Four strictly correlated electrons in a dot of 13 squares

In the continuous plane, the density ρ is constant on unit squares, listed with their lowest corners: A (3,0) 0.1, B (3,1) 0.2, C (2,2) 0.4, D (3,2) 0.3, E (4,2) 0.2, F (0,3) 0.2, G (1,3) 0.4, H (2,3) 0.8, J (3,3) 0.4, K (4,3) 0.2, L (0,4) 0.2, M (1,4) 0.3, P (3,4) 0.3. Pairs at distance d repel with w = 1/d. V is the least mean repulsion of any plan, a joint distribution of the 4 positions with density ρ.

Bounds on V are rounded outwards (lower ones down, upper ones up). Gaps come from the printed numbers.

With ∫rρ = (10.6, 13.2) and ∫r²ρ ≈ 80.67, the mean d² of a pair is at most (2/3)(80.67 − 286.6/4) ≈ 6.01, which would need a fixed centre of mass. As w is falling and convex in d², V ≥ 2.447.

A plan on cell centres becomes a continuous one, with the same distances, when all particles slide together across their cells. This one gives V ≤ 3.248:
probability | cells | d² | repulsion, rounded
0.1 | AGHJ | 13, 10, 9, 1, 4, 1 | 0.277 + 0.316 + 0.333 + 1.000 + 0.500 + 1.000 = 3.426
0.1 | BGHK | 8, 5, 5, 1, 9, 4 | 0.354 + 0.447 + 0.447 + 1.000 + 0.333 + 0.500 = 3.081
0.1 | BHJM | 5, 4, 13, 1, 2, 5 | 0.447 + 0.500 + 0.277 + 1.000 + 0.707 + 0.447 = 3.378
0.1 | CEGJ | 4, 2, 2, 10, 2, 4 | 0.500 + 0.707 + 0.707 + 0.316 + 0.707 + 0.500 = 3.437
0.1 | CEHM | 4, 1, 5, 5, 13, 2 | 0.500 + 1.000 + 0.447 + 0.447 + 0.277 + 0.707 = 3.378
0.1 | CGJL | 2, 2, 8, 4, 2, 10 | 0.707 + 0.707 + 0.354 + 0.500 + 0.707 + 0.316 = 3.291
0.1 | CHKM | 1, 5, 5, 4, 2, 10 | 1.000 + 0.447 + 0.447 + 0.500 + 0.707 + 0.316 = 3.417
0.2 | DFHP | 10, 2, 4, 4, 10, 2 | 0.316 + 0.707 + 0.500 + 0.500 + 0.316 + 0.707 = 3.046
0.1 | DHLP | 2, 13, 4, 5, 2, 9 | 0.707 + 0.277 + 0.500 + 0.447 + 0.707 + 0.333 = 2.971

For a lower bound, take any plan and round each coordinate up or down at random, independently and without bias, to a mesh of spacing h. That adds a variance of h²/6 on average, so if w″ ≤ κ the repulsion rises by at most κh²/6 for each pair and axis, or 2κh² in all. Lowering 1/d to (3c² − d²)/(2c³) for d < c makes κ = 2/c³. Whatever the plan, each cell's weight goes equally to its corners, giving node occupations m. So for any potential u on the nodes, the rounded plan costs at least the mesh bound, Σmu + min(repulsion − Σu), minimized over all their configurations. For h = 1 and c = 2.2, with an optimal u rounded:
y = 0, x = 3, 4: m = 0.025, 0.025; u = 0.038, 0
y = 1, x = 3, 4: m = 0.075, 0.075; u = 0.316, 0.211
y = 2, x = 2, 3, 4, 5: m = 0.1, 0.225, 0.175, 0.05; u = 0.62, 0.672, 0.512, 0.235
y = 3, x = 0, 1, 2, 3, 4, 5: m = 0.05, 0.15, 0.4, 0.475, 0.275, 0.1; u = 0.269, 0.607, 0.869, 0.913, 0.701, 0.346
y = 4, x = 0, 1, 2, 3, 4, 5: m = 0.1, 0.275, 0.375, 0.375, 0.225, 0.05; u = 0.259, 0.587, 0.822, 0.837, 0.624, 0.286
y = 5, x = 0, 1, 2, 3, 4: m = 0.05, 0.125, 0.075, 0.075, 0.075; u = 0.14, 0.363, 0.494, 0.518, 0.348
Rounded down, Σmu is 2.5867 and the minimum is −0.0061, with particles at (4, 2), (1, 3), (3, 4) and (3, 4).

Finer meshes, with upper bounds from sliding plans across cells of side h (the best of which stands for V in gap/V), give
h | nodes | c | mesh bound | 2κh², rounded up | V ≥ | V ≤ | gap/V | time
1 | 25 | 2.2 | 2.580 | 0.376 | 2.204 | 3.248 | 35% | 0.05 s
1/2 | 75 | 1.8 | 2.800 | 0.172 | 2.628 | 3.017 | 13% | 1 s
1/3 | 151 | 1.6 | 2.882 | 0.109 | 2.773 | 2.983 | 7.0% | 12 s

Averages over the finest plan (uncertified):
one electron in | the others' centre | nearest neighbour
A, around (3.5, 0.5) | (2.7, 3.6) | 2.6
B, around (3.5, 1.5) | (2.4, 3.8) | 2.0
C, around (2.5, 2.5) | (2.7, 3.5) | 1.4
D, around (3.5, 2.5) | (2.2, 3.8) | 1.5
E, around (4.5, 2.5) | (2.2, 3.6) | 1.9
F, around (0.5, 3.5) | (3.1, 3.4) | 1.9
G, around (1.5, 3.5) | (3.2, 3.2) | 1.4
H, around (2.5, 3.5) | (2.6, 3.3) | 1.4
J, around (3.5, 3.5) | (2.3, 3.1) | 1.4
K, around (4.5, 3.5) | (2.1, 3.2) | 1.8
L, around (0.5, 4.5) | (3.0, 3.1) | 2.1
M, around (1.5, 4.5) | (3.1, 2.8) | 1.6
P, around (3.5, 4.5) | (2.5, 2.9) | 1.6